Bounds from closed walks for the mass-imbalanced Hubbard model on the decorated honeycomb lattice at n = 1

Spin-½ electrons move on an infinite two-dimensional lattice with sites A, B, C, D and E in each cell. Each cell's bonds, with the far end's cell offset in brackets, are A–C, B–C, B–D, B–E, D–A(1,0), E–A(0,1). Coordination numbers are 3 for A and B, and 2 for C, D and E.

  H = Σ_bonds [−t↑ T↑_ij − t↓ T↓_ij] + Σ_sites U d_i,

with T↑_ij = c†_i↑ c_j↑ + h.c., T↓_ij = c†_i↓ c_j↓ + h.c., n_i = n_i↑ + n_i↓ and d_i = n_i↑ n_i↓. Here t↑ = 1, t↓ = 0.2 and U = 1. There is n = 1 electron per site, with any magnetization, and e is the ground-state energy per site. What do closed walks prove about e and ⟨d⟩?

Bounds are rounded outwards (lower ones down, upper ones up). Gaps come from the printed bounds, as does the percentage after “at least”, which is rounded down.

The Langer–Mattis bound. The lattice is bipartite, with A and B on one side and C, D and E on the other, so averaging over particle–hole conjugation makes every ⟨n_iσ⟩ = ½. Then b_iσ = (2n_i,−σ − 1)c_iσ has {b, b†} = 1 and ⟨{c, b†}⟩ = 0, so c and b obey Pauli's principle as two orbitals would. Since d = (c†b + b†c)/4 + n_σ/2, H is quadratic in them apart from U/4 per site, and a level ε of the spin-up hopping matrix gives the block [[ε, 5/24], [5/24, 0]] for spin up and 0.2 times that for spin down, with U shared in the ratio of the hoppings. Filling the negative levels gives
  e ≥ 0.25 − avg √(0.36ε² + 0.0625),
where avg is the mean over that matrix's spectrum. The Fermi sea of the mean hopping in a staggered magnetic field ±Δ has ⟨d_i⟩ = ¼ − m_i², m_i being its staggered shift of ⟨n_i↑⟩. With |U|m² ≥ 2Δm − Δ²/|U|,
  e ≤ 0.25 + Δ² − avg √(0.36ε² + Δ²).

At wave vector k the levels solve ε⁵ − 6ε³ + (6 − 2 cos k₁ − 2 cos k₂ − 2 cos(k₁ − k₂))ε = 0. Let w count the walks of j steps to each site. Then Σw², averaged over the start, is M_2j = avg ε^2j.
  From A (and likewise B), by j:
    1: 1 on D(−1,0), E(0,−1), C. Σw² = 3.
    2: 3 on A; 1 on B(−1,0), B(0,−1), B. Σw² = 12.
    3: 4 on D(−1,0), E(0,−1), C; 1 on C(−1,0), E(−1,0), C(0,−1), D(0,−1), D, E. Σw² = 54.
    4: 12 on A; 6 on B(−1,0), B(0,−1), B; 1 on A(−1,0), A(−1,1), A(0,−1), A(0,1), A(1,−1), A(1,0). Σw² = 258.
    5: 18 on D(−1,0), E(0,−1), C; 7 on C(−1,0), E(−1,0), C(0,−1), D(0,−1), D, E; 1 on D(−2,0), D(−2,1), D(−1,−1), E(−1,−1), C(−1,1), D(−1,1), E(0,−2), C(0,1), E(1,−2), C(1,−1), E(1,−1), C(1,0). Σw² = 1278.
    6: 54 on A; 32 on B(−1,0), B(0,−1), B; 9 on A(−1,0), A(−1,1), A(0,−1), A(0,1), A(1,−1), A(1,0); 2 on B(−1,−1), B(−1,1), B(1,−1); 1 on B(−2,0), B(−2,1), B(0,−2), B(0,1), B(1,−2), B(1,0). Σw² = 6492.
  From C (and likewise D and E), by j:
    1: 1 on A, B. Σw² = 2.
    2: 2 on C; 1 on D(−1,0), E(0,−1), D, E. Σw² = 8.
    3: 4 on A, B; 1 on B(−1,0), B(0,−1), A(0,1), A(1,0). Σw² = 36.
    4: 8 on C; 5 on D(−1,0), E(0,−1), D, E; 1 on C(−1,0), E(−1,0), D(−1,1), C(0,−1), D(0,−1), C(0,1), E(1,−1), C(1,0). Σw² = 172.
    5: 18 on A, B; 7 on B(−1,0), B(0,−1), A(0,1), A(1,0); 1 on A(−1,0), A(−1,1), B(−1,1), A(0,−1), B(0,1), A(1,−1), B(1,−1), B(1,0). Σw² = 852.
    6: 36 on C; 25 on 4 sites; 8 on 8 sites; 2 on C(−1,1), C(1,−1); 1 on 12 sites. Σw² = 4328.
So M_2 = (2 × 3 + 3 × 2)/5 = 2.4, M_4 = (2 × 12 + 3 × 8)/5 = 9.6, M_6 = (2 × 54 + 3 × 36)/5 = 43.2, M_8 = (2 × 258 + 3 × 172)/5 = 206.4, M_10 = 1022.4 and M_12 = 5193.6.

In x = ε², the square root has negative even derivatives and positive odd ones. So Gauss's quadrature overestimates its mean, and Radau's, with an extra node at x = 0, underestimates it.
  One Gauss node, at M_2: e ≥ 0.25 − √(0.36 × 2.4 + 0.0625) ≥ −0.7126.
  One Radau node, at M_4/M_2 = 4 with weight M_2²/M_4 = 0.6, and Δ = 0.26: 0.25 + 0.0676 − (0.4) × 0.26 − (0.6)√(0.36 × 4 + 0.0676) gives e ≤ −0.5231.
More nodes are zeros of the orthogonal polynomials P_(j+1) = εP_j − a_j P_(j−1), with a_j = 2.4, 1.6, 1.25, 1.75, 8/7, 33/14. Each sum is of weight × square root, and its bound is certified from unrounded values.
  Gauss, to M_6: 4x² − 21x + 12 = 0 at 0.65253 and 4.59747; 0.55704 × 0.54535 + 0.44296 × 1.31057 ≈ 0.88431, so e ≥ −0.6344.
  Radau, to M_8, Δ = 0.21: x² − 7x + 10 = 0 at 2.00000 and 5.00000; 0.28000 × 0.21000 + 0.40000 × 0.87413 + 0.32000 × 1.35798 ≈ 0.84301, so e ≤ −0.5489.
  Gauss, to M_10: 7x³ − 57x² + 112x − 24 = 0 at 0.24358, 2.71524 and 5.18404; 0.38634 × 0.38754 + 0.35456 × 1.01980 + 0.25910 × 1.38880 ≈ 0.87114, so e ≥ −0.6212.
  Radau, to M_12, Δ = 0.2: 2x³ − 21x² + 65x − 54 = 0 at 1.32958, 3.73849 and 5.43194; 0.24445 × 0.20000 + 0.29692 × 0.72017 + 0.28702 × 1.17722 + 0.17161 × 1.41262 ≈ 0.84303, so e ≤ −0.5530.
Walks of 16 steps give −0.6167 ≤ e ≤ −0.5541, and of 24 steps give −0.6153 ≤ e ≤ −0.5546, and of 32 steps give −0.6152 ≤ e ≤ −0.5547, in <0.1 s. By Radau's rule the lower formula is at most −0.6150.

Anderson's bound instead spreads one cell of H − μN over equivalent terms of an operator h on the sites A00 B00 C00 D00 E00 A01, numbered from 1, and takes its lowest level over all particle numbers. Sites are named by position, so B10 is site B of cell (1,0). The best weights, at μ = 0.5, round to
  h = −0.23(T↓_13 + T↓_56)/2 − 0.7(T↓_23 + T↓_25)/2 − 0.27 T↓_24 − 0.23(T↑_13 + T↑_56)/2 − 3.95(T↑_23 + T↑_25)/2 − 1.82 T↑_24 − 0.22(d_1 + d_6)/2 + 2.22 d_2 + 2.52(d_3 + d_5)/2 + 0.48 d_4 + 0.11(n_1 + n_6)/2 − 1.11 n_2 − 1.26(n_3 + n_5)/2 − 0.24 n_4.
With 0, 1, 2, … electrons the lowest levels are about 0.00, −4.16, −5.01, −5.46, −5.682, −5.695, −5.696, −5.695, −5.682, −5.46, −5.01, −4.16, 0.00. The proved minimum gives e ≥ [−5.6957 + 0.5 × 5]/5 ≥ −0.6392. A separate certificate, not shown, has less rounded coefficients, and its own minimum over all particle numbers gives −0.6391.
Below, U varies, and the best bounds' gap is relative to |upper bound|. Where it is lower, the upper bound is from a state with the down spins frozen on one sublattice.
U | Langer–Mattis | cluster | upper bound | gap
0.25 | −0.7386 | −0.7789 | −0.7251 | 1.9%
0.5 | −0.6934 | −0.7294 | −0.6666 | 4.0%
1 | −0.6152 | −0.6391 | −0.5547 | 11%
2 | −0.4933 | −0.4902 | −0.3788 | 29%
4 | −0.3402 | −0.3040 | −0.2499 | 22%
The cluster is better at U = 2 and 4. At large U the two formulas tend to −1.728/|U| and −0.864/|U|.

At U = 1, a Hartree–Fock state (local spins up to 0.28, a net spin of 0.10 per site) improves the upper bound to −0.5657, so at least 18% of the gap between the two 32-step bounds lies on the upper side. Thus −0.6152 ≤ e ≤ −0.5657. The lower bound comes from walks of 32 steps, by a separate certificate that is not shown. Since e is concave in U with slope ⟨d⟩, the chord to U = 4 gives ⟨d⟩ ≥ (−0.3040 + 0.5657)/3 ≥ 0.087, and that to U = 0 gives ⟨d⟩ ≤ (−0.5657 + 0.7928)/1 ≤ 0.228. The bound −0.7928 at U = 0 is from the same Gauss rule. Uncertified, the lower formula's slope is 0.143, and the best trial state has 0.193.